Barta's bound for the XY model on a tube of 4 stacked squares

For 16 spins 1/2, H = Σ (SᵢˣSⱼˣ + SᵢʸSⱼʸ) over 28 bonds: 1–2, 1–4, 1–5, 2–3, 2–6, 3–4, 3–7, 4–8, 5–6, 5–8, 5–9, 6–7, 6–10, 7–8, 7–11, 8–12, 9–10, 9–12, 9–13, 10–11, 10–14, 11–12, 11–15, 12–16, 13–14, 13–16, 14–15, 15–16. Bound the lowest energy E with total Sᶻ = 0, and the step from E to the lowest energy with Sᶻ = 1.

Bounds are rounded outwards (lower ones down, upper ones up) unless marked “about”, and the stars' minima are rounded down. Errors and the step's range come from the printed bounds.

Rotating the sublattice {1,3,6,8,9,11,14,16} by π about z (Marshall) makes every exchange element −1/2, so E ≥ min Hψ/ψ for any ψ > 0 on the 12,870 configurations with 8 spins down. If a counts antiparallel bonds, ψ = 1 has Hψ/ψ = −0.5a. As a is at most 28 and averages 28×2×8×8/(16×15) = 224/15, −14 ≤ E ≤ −7.466.

Take ψ = tᵃ with t = 1.11. Exchanging an antiparallel bond's spins adds −½t^(the change in a) to the diagonal energy. The worst configuration at each a:
a | configurations | down spins of the worst | Hψ/ψ
28 | 2 | {2,4,5,7,10,12,13,15} | −½(8t⁻⁴ + 8t⁻⁵ + 12t⁻⁶) ≥ −8.217
24 | 22 | {1,3,6,8,10,12,13,15} | −½(8t⁻² + 8t⁻³ + 8t⁻⁴) ≥ −8.807
23 | 16 | {2,4,5,7,10,11,12,13} | −½(t⁵ + 2t⁻¹ + 2t⁻² + t⁻³ + 10t⁻⁴ + 4t⁻⁵ + 3t⁻⁶) ≥ −8.204
22 | 72 | {2,4,5,7,11,12,13,14} | −½(t² + 2t + 2 + 2t⁻¹ + 2t⁻² + 2t⁻³ + 8t⁻⁴ + 2t⁻⁵ + t⁻⁶) ≥ −8.666
21 | 96 | {1,3,6,8,10,11,12,13} | −½(t³ + 2t + 2 + 5t⁻² + 4t⁻³ + 6t⁻⁴ + t⁻⁵) ≥ −8.559
20 | 250 | {2,4,6,8,9,11,13,15} | −½(8 + 12t⁻²) ≥ −8.870
19 | 448 | {3,4,5,6,10,11,12,13} | −½(t³ + 2t + 4 + 4t⁻¹ + 5t⁻² + 2t⁻⁴ + t⁻⁵) ≥ −8.581
18 | 920 | {1,3,5,7,11,12,13,14} | −½(2t² + 2t + 8 + 2t⁻¹ + 4t⁻²) ≥ −8.867
17 | 1472 | {2,4,6,8,10,11,12,13} | −½(t³ + 2t² + 2t + 9 + 2t⁻² + t⁻³) ≥ −8.704
16 | 1770 | {1,3,5,7,9,11,13,15} | −½(8t² + 8) ≥ −8.929
15 | 2096 | {1,3,5,7,9,10,11,13} | −½(t⁴ + t³ + 4t² + t + 8) ≥ −8.463
14 | 2152 | {1,3,4,7,9,10,11,13} | −½(2t³ + 8t² + 2t + 2) ≥ −8.407
13 | 1568 | {3,4,6,7,9,10,11,13} | −½(t⁴ + 2t³ + 7t² + 2t + 1) ≥ −8.050
12 | 994 | {3,4,7,8,9,10,13,14} | −½(4t⁴ + 8t²) ≥ −7.965
11 | 608 | {2,3,6,7,9,10,11,13} | −½(t⁶ + 3t⁴ + 2t³ + 4t² + 1) ≥ −7.545
10 | 248 | {1,2,5,6,9,10,11,12} | −½(2t⁵ + 4t⁴ + 2t³ + 2t²) ≥ −7.321
9 | 96 | {1,2,3,5,6,7,9,10} | −½(2t⁴ + 2t³ + 5t²) ≥ −5.966
8 | 38 | {1,2,5,6,9,10,13,14} | −½(4t⁶ + 4t⁴) ≥ −6.777
4 | 2 | {1…8} | −½(4t⁶) ≥ −3.741
So E ≥ −8.929. Raising t worsens the row a = 16, and lowering it a = 20. Numerically, those values of a hold 15% and 7.1% of the true state's weight.

For comparison, a star of d bonds with Sᶻ = m has its lowest level at −Δ/4 − ½√((d+1)²/4 + (Δ² − 1)m²) if |m| ≤ (d − 1)/2, where Δ = 0 is the zz coupling. Its polarized states, at Δd/4, lie higher. H is the sum of the stars of 3 and 4 bonds around {1,3,6,8,9,11,14,16}, with the minima −4/4 and −½√(2.5² − 1×0.5²), so E ≥ −4×1 − 4×1.225 = −8.9.

The eigenvector certifies −8.01678 ≤ E ≤ −8.01677. Barta's and Rayleigh's bounds, each optimized, with parameters counted after symmetry and errors relative to that upper end:
  tᵃ (1 parameter): −8.899 (11%) and −7.903 (1.4%)
  a factor per bond (4 parameters): −8.840 (10%) and −7.919 (1.2%)
  + pairs at distance 2 (9 parameters): −8.432 (5.2%) and −7.991 (0.32%)
  + all pairs (14 parameters, 0.1 s): −8.285 (3.3%) and −8.0106 (0.077%)
Rayleigh's best t is about 1.141, and at its unrounded value Barta's bound is about −9.2.

With 7 spins down, such functions give [−8.065, −7.8714]. So by them alone the step lies between −8.065 + 8.0106 = −0.0544 and −7.8714 + 8.285 = 0.4136, which doesn't even show its sign. That sector's eigenvector certifies [−7.87523, −7.87522], and the two eigenvectors narrow the difference to [0.14154, 0.14156].